Band bottom of a rhombohedral array of quantum dots with space group R3̄m

A particle in the infinite continuum has H = −∇²/(4π²) + V. The cell is spanned by two unit vectors 120° apart and a perpendicular one of length 2, with extra translations (2/3, 1/3, 1/3) and (1/3, 2/3, 2/3). With centres in fractional coordinates, V = −0.4 in balls of radius 0.2 centred at (0, 0, 0.2) and (0, 0, 0.8); and V = 0 elsewhere. Bound its least energy E₀.

Bounds are rounded outwards (lower ones down, upper ones up), and each term in a sum's upper bound is rounded up. Percentage widths come from the printed numbers.

The balls fill f = 6×(4π/3)×0.2³/(2×√3/2) ≈ 0.1160832 of the cell. So ⟨V⟩ ≈ −0.0464333, its variance is σ² ≈ 0.01642, and −0.4 ≤ E₀ ≤ −0.04643. Wave vectors are listed in the reciprocal basis, so exp(2πi G·r) is periodic for integers G = (h, j, l) with j + l − h divisible by 3, and |G|² = (4/3)[h² + hj + j² + 0.1875l²]. The ground state is periodic, and every wave but the constant has kinetic energy t = |G|² ≥ 19/12. Temple's bound is ⟨V⟩ − σ²/(19/12 − 0.4 − ⟨V⟩) ≥ −0.0598. Capping all those t at 19/12 lowers H to 19/12 + V minus 19/12 times the projector on the constant. So E is a lower bound if 19/12 + V − E is positive, with harmonic mean at least 19/12. At E = −0.05918 that mean is 1/(0.1160832/(19/12 − 0.34082) + 0.8839168/(19/12 + 0.05918)) ≈ 1.583343.

The Fourier coefficients are V(G) = V f F S, where F = 3(sin x − x cos x)/x³ at x = 2π|G| × radius, and S is the mean of exp(−2πi G·r) over the centres. Let w sum |V(G)|² over a set of equivalent G, so that by Parseval the w total σ². Off the constant, H ≥ t − 0.4, so by the Schur complement any E below 71/60 with Σ w/(t − 0.4 − E) ≤ ⟨V⟩ − E is a lower bound. Try E = −0.05166, with F and w calculated from unrounded values:

G | count | t | x | F | S | w | w/(t − 0.34834) ≤
(1, 0, 1) | 6 | 19/12 | 1.58 | 0.771 | 0.309 | 0.000735 | 0.000596
(0, 0, 3) | 2 | 2.25 | 1.88 | 0.687 | −0.809 | 0.001332 | 0.000701
(0, 1, 2) | 6 | 7/3 | 1.92 | 0.677 | −0.809 | 0.003879 | 0.001955
(1, 1, 0) | 6 | 4 | 2.51 | 0.495 | 1 | 0.003174 | 0.000870
(1, 0, 4) | 6 | 16/3 | 2.90 | 0.375 | 0.309 | 0.000174 | 0.000035
(0, 2, 1) | 6 | 67/12 | 2.97 | 0.355 | 0.309 | 0.000156 | 0.000030
(1, 1, 3) | 12 | 6.25 | 3.14 | 0.304 | −0.809 | 0.001565 | 0.000266
(2, 0, 2) | 6 | 19/3 | 3.16 | 0.298 | −0.809 | 0.000751 | 0.000126

The remaining 0.004654, or 28% of σ², has t ≥ 91/12 and adds at most 0.000644. The total, 0.005223, is under ⟨V⟩ − E ≥ 0.005226, so E₀ ≥ −0.05166, which beats −0.05918.

In real space, cut out a ball of radius 0.296 around each dot, with a free (Neumann) wall, which can only lower the energy. These don't overlap, and H ≥ 0 between them. At E = −0.12792 the radial solution sin(qr)/r has q ≈ 3.277, no node, and u′/u ≈ −0.737 at r = 0.2. The outer solution, with decay rate 2.247 and no slope at the wall, has the lower value −0.738 there. Joined, they make a positive u with Hu ≥ Eu, so E₀ ≥ −0.12792, which is no better than −0.05166.

Now keep all waves below t = Λ, and write [g] for a function's matrix in them. Schur's bound subtracts ([V²] − [V]²)/(Λ − 0.4 − E) from [V]. Capping the kinetic energy at Λ replaces [V] by [1/(Λ + V − E)]⁻¹ − Λ + E, since a positive g is at least [1/g]⁻¹. Either way, E is a lower bound if t plus that matrix has no eigenvalue below E.

waves | Λ | Ritz (upper) | Schur | capped | width/(⟨V⟩ − E₀) | time
1 | 19/12 | −0.046 | −0.060 | −0.060 | 314% | 3 ms
15 | 4 | −0.0492 | −0.0525 | −0.0524 | 72% | 3 ms
51 | 91/12 | −0.05068 | −0.05142 | −0.05140 | 16% | 6 ms
155 | 16 | −0.05081 | −0.05108 | −0.05108 | 6.1% | 25 ms
391 | 30.25 | −0.050877 | −0.050970 | −0.050969 | 2.1% | 0.2 s
999 | 667/12 | −0.050893 | −0.050932 | −0.050931 | 0.85% | 2.1 s

So −0.050931 ≤ E₀ ≤ −0.050893. The table's percentages take ⟨V⟩ − E₀ as 0.0044597. From 155 waves on, the width falls about as Λ^−1.6. The Ritz state has kinetic energy 0.0048, and 14% of its weight in the balls, which fill 12%.

Second-order perturbation theory has Σw/t ≈ 0.000464 + 0.000592 + 0.001662 + 0.000794 + 0.000033 + 0.000028 + 0.000250 + 0.000119, plus at most 0.000614. Its energy, in [−0.05099, −0.05037], isn't placed on either side of E₀ by these bounds.

At other strengths:

V scaled by | ⟨V⟩ | capped, one wave | E₀ from 391 waves
−1 | 0.04643 | 0.03778 | [0.042557, 0.042631]
0.25 | −0.01161 | −0.01229 | [−0.011876, −0.011869]
1 | −0.04643 | −0.05918 | [−0.050969, −0.050877]
4 | −0.18573 | −0.55069 | [−0.2793, −0.2771]